Cluster expansion of a lattice gas on the square-octagon lattice: how to share the energy among clusters

The infinite square-octagon lattice consists of the integer points (x, y) with exactly one coordinate divisible by 3, with metric R² = x² + y². Each site has an occupation n = 0 or 1, and H = Σ V nᵢnⱼ + Σ W nᵢnⱼnₖ − Σ μ nᵢ, counting each pair once, with couplings labelled by symmetry class. W₁ acts on every image of the triangle (1,0), (2,0), (0,1) (2 per site). W₂ acts on every image of the right triangle (−1,0), (1,0), (0,1) (1 per site).

class | R² | example | pairs per site
1 | 1 | (1,0) to (2,0) | 1/2
2 | 2 | (1,0) to (0,1) | 1
4 | 5 | (2,0) to (0,1) | 2

Bound the ground-state energy per site, E₀, for (V₁, V₂, V₄, W₁, W₂, μ) = (6, 6, 1, 3, 3, 18), (5, 2, 1, 1, 1, 9) and (4, 1, 1, −1, 1, 5).

With spatial averages θ = ⟨n⟩, P = ⟨nᵢnⱼ⟩ and T = ⟨nᵢnⱼnₖ⟩, the energy per site is E = (1/2)V₁P₁ + V₂P₂ + 2V₄P₄ + 2W₁T₁ + W₂T₂ − μθ. If a cluster's energy ε averages to E over its symmetry images, then E₀ ≥ min ε. Equal shares divide each coefficient by the number of such terms in the cluster. Optimized shares, from a linear program, move weight between terms that are congruent under the lattice's symmetries. Consistent marginals also allow differences of congruent products that are not in H, which average to zero too. Every bound is checked exactly on all states. The clusters need not be nested, and a site's letter also stands for its value.

sites | cluster | terms in θ, P₁, P₂, P₄, T₁, T₂ | states up to symmetry
4 | a (0,−1), b (1,0), c (2,0), d (0,1) | 4, 1, 2, 2, 2, 1 | 12
6 | a (0,−1), b (−2,0), c (−1,0), d (1,0), e (2,0), f (0,1) | 6, 2, 4, 4, 4, 4 | 30
8 | a (0,−2), b (0,−1), c (−2,0), d (−1,0), e (1,0), f (2,0), g (0,1), k (0,2) | 8, 4, 4, 8, 8, 4 | 55
10 | a (0,−1), b (3,−1), c (−2,0), d (−1,0), e (1,0), f (2,0), g (4,0), k (5,0), l (0,1), m (3,1) | 10, 3, 8, 8, 8, 8 | 336
12 | a (0,−2), b (3,−2), c (0,−1), d (3,−1), e (−1,0), f (1,0), g (2,0), k (4,0), l (0,1), m (3,1), o (0,2), p (3,2) | 12, 5, 8, 12, 12, 8 | 1120

The 6-site cluster can be checked by hand. The table below lists its states up to symmetry, with their sums of the terms in θ, P₁, P₂, P₄, T₁, T₂, and their energies.
For (6, 6, 1, 3, 3, 18), equal shares for (θ, P₁, P₂, P₄, T₁, T₂) are (−3, 3/2, 3/2, 1/2, 3/2, 3/4), which gives ε₁ ≥ −10. Adding −(1/2)(a + f) + (3/2)(b + e) − (c + d), which averages to 0, gives ε₁′ ≥ −8.
For (5, 2, 1, 1, 1, 9), equal shares are (−3/2, 5/4, 1/2, 1/2, 1/2, 1/4), which gives ε₂ ≥ −4. Adding (1/16)(a + f) + (1/8)(b + e) − (3/16)(c + d) − (1/16)(acd + cdf) + (1/16)(acf + adf), which averages to 0, gives ε₂′ ≥ −29/8.
For (4, 1, 1, −1, 1, 5), equal shares are (−5/6, 1, 1/4, 1/2, −1/2, 1/4), which gives ε₃ ≥ −7/4.

abcdef | sums of its terms | 4ε₁ | 4ε₁′ | 4ε₂ | 16ε₂′ | 12ε₃
000000 | 0, 0, 0, 0, 0, 0 | 0 | 0 | 0 | 0 | 0
000001 | 1, 0, 0, 0, 0, 0 | −12 | −14 | −6 | −23 | −10
000010 | 1, 0, 0, 0, 0, 0 | −12 | −6 | −6 | −22 | −10
000011 | 2, 0, 0, 1, 0, 0 | −22 | −18 | −10 | −37 | −14
000100 | 1, 0, 0, 0, 0, 0 | −12 | −16 | −6 | −27 | −10
000101 | 2, 0, 1, 0, 0, 0 | −18 | −24 | −10 | −42 | −17
000110 | 2, 1, 0, 0, 0, 0 | −18 | −16 | −7 | −29 | −8
000111 | 3, 1, 1, 1, 1, 0 | −16 | −16 | −7 | −28 | −15
001010 | 2, 0, 0, 0, 0, 0 | −24 | −22 | −12 | −49 | −20
001011 | 3, 0, 1, 1, 0, 0 | −28 | −28 | −14 | −56 | −21
001100 | 2, 0, 0, 0, 0, 0 | −24 | −32 | −12 | −54 | −20
001101 | 3, 0, 2, 0, 0, 1 | −21 | −31 | −13 | −58 | −21
001110 | 3, 1, 0, 0, 0, 0 | −30 | −32 | −13 | −56 | −18
001111 | 4, 1, 2, 1, 1, 1 | −19 | −23 | −10 | −44 | −19
010010 | 2, 0, 0, 0, 0, 0 | −24 | −12 | −12 | −44 | −20
010011 | 3, 0, 0, 2, 0, 0 | −32 | −22 | −14 | −51 | −18
010110 | 3, 1, 0, 0, 0, 0 | −30 | −22 | −13 | −51 | −18
010111 | 4, 1, 1, 2, 1, 0 | −26 | −20 | −11 | −42 | −19
011110 | 4, 2, 0, 0, 0, 0 | −36 | −32 | −14 | −58 | −16
011111 | 5, 2, 2, 2, 2, 1 | −17 | −15 | −7 | −30 | −17
100001 | 2, 0, 0, 0, 0, 0 | −24 | −28 | −12 | −46 | −20
100011 | 3, 0, 0, 2, 0, 0 | −32 | −30 | −14 | −52 | −18
100101 | 3, 0, 2, 0, 0, 1 | −21 | −29 | −13 | −52 | −21
100111 | 4, 1, 2, 2, 2, 1 | −11 | −13 | −6 | −22 | −19
101011 | 4, 0, 2, 2, 0, 1 | −29 | −31 | −15 | −58 | −19
101101 | 4, 0, 4, 0, 0, 4 | −12 | −24 | −12 | −52 | −16
101111 | 5, 1, 4, 2, 2, 4 | −2 | −8 | −5 | −22 | −14
110011 | 4, 0, 0, 4, 0, 0 | −40 | −32 | −16 | −58 | −16
110111 | 5, 1, 2, 4, 2, 1 | −19 | −15 | −8 | −28 | −17
111111 | 6, 2, 4, 4, 4, 4 | 8 | 8 | 2 | 8 | −12

For (6, 6, 1, 3, 3, 18), take particles only where 3x + y ≡ 0, 1, 5 mod 6 (8-site cell). Its moments (θ, P₁, P₂, P₄, T₁, T₂) are (1/2, 0, 0, 1/2, 0, 0), so E₀ ≤ −8. The table gives a lowest state of each cluster under equal shares, and its lower bounds. Gaps, in brackets, are relative to the ordering energy (a uniformly random configuration’s energy minus this one’s), −41/8 + 8 = 23/8. Consistent marginals gain nothing over optimized shares on these clusters.

sites | lowest state | equal | optimized
4 | 1011 | −23/2 (122%) | −41/5 (7.0%)
6 | 110011 | −10 (70%) | −8
8 | 10111101 | −11 (104%) | −8
10 | 1110000111 | −49/5 (63%) | −8
12 | 110011110011 | −151/15 (72%) | −8

So E₀ = −8. On 4 sites equal shares pick 1011, which, averaged over the cluster's symmetries, gives ⟨b⟩ = 0 but ⟨a⟩ = 1, although these are congruent.

For (5, 2, 1, 1, 1, 9), take vacancies only where 2x + 3y ≡ 0, 4 mod 6 (8-site cell). Its moments are (5/8, 1/4, 1/4, 3/8, 0, 1/8), so E₀ ≤ −29/8. Gaps, in brackets, are relative to the ordering energy, −5/2 + 29/8 = 9/8. Consistent marginals gain nothing over optimized shares on these clusters.

sites | lowest state | equal | optimized
4 | 1011 | −19/4 (100%) | −37/10 (6.7%)
6 | 110011 | −4 (33%) | −29/8
8 | 10100101 | −9/2 (78%) | −29/8
10 | 1110000111 | −22/5 (69%) | −29/8
12 | 110010110011 | −17/4 (56%) | −29/8

So E₀ = −29/8.

For (4, 1, 1, −1, 1, 5), take particles only where x + y ≡ 2 mod 3 (4-site cell). Its moments are (1/2, 0, 1/4, 1/4, 0, 0), so E₀ ≤ −7/4. Gaps, in brackets, are relative to the ordering energy, −11/8 + 7/4 = 3/8. Consistent marginals gain nothing over optimized shares on these clusters. An entry “same” repeats the bound to its left.

sites | lowest state | equal | optimized
4 | 1001 | −5/2 (200%) | −9/5 (13%)
6 | 001011 | −7/4 | same
8 | 10100101 | −5/2 (200%) | −7/4
10 | 1101001011 | −9/4 (133%) | −7/4
12 | 110010011111 | −39/20 (53%) | −7/4

So E₀ = −7/4. On 4 sites equal shares pick 1001, which gives ⟨c⟩ = 0 but ⟨a⟩ = 1.

The linear programs for the two largest clusters took 0.1 s on 10 sites and 0.4 s on 12 sites.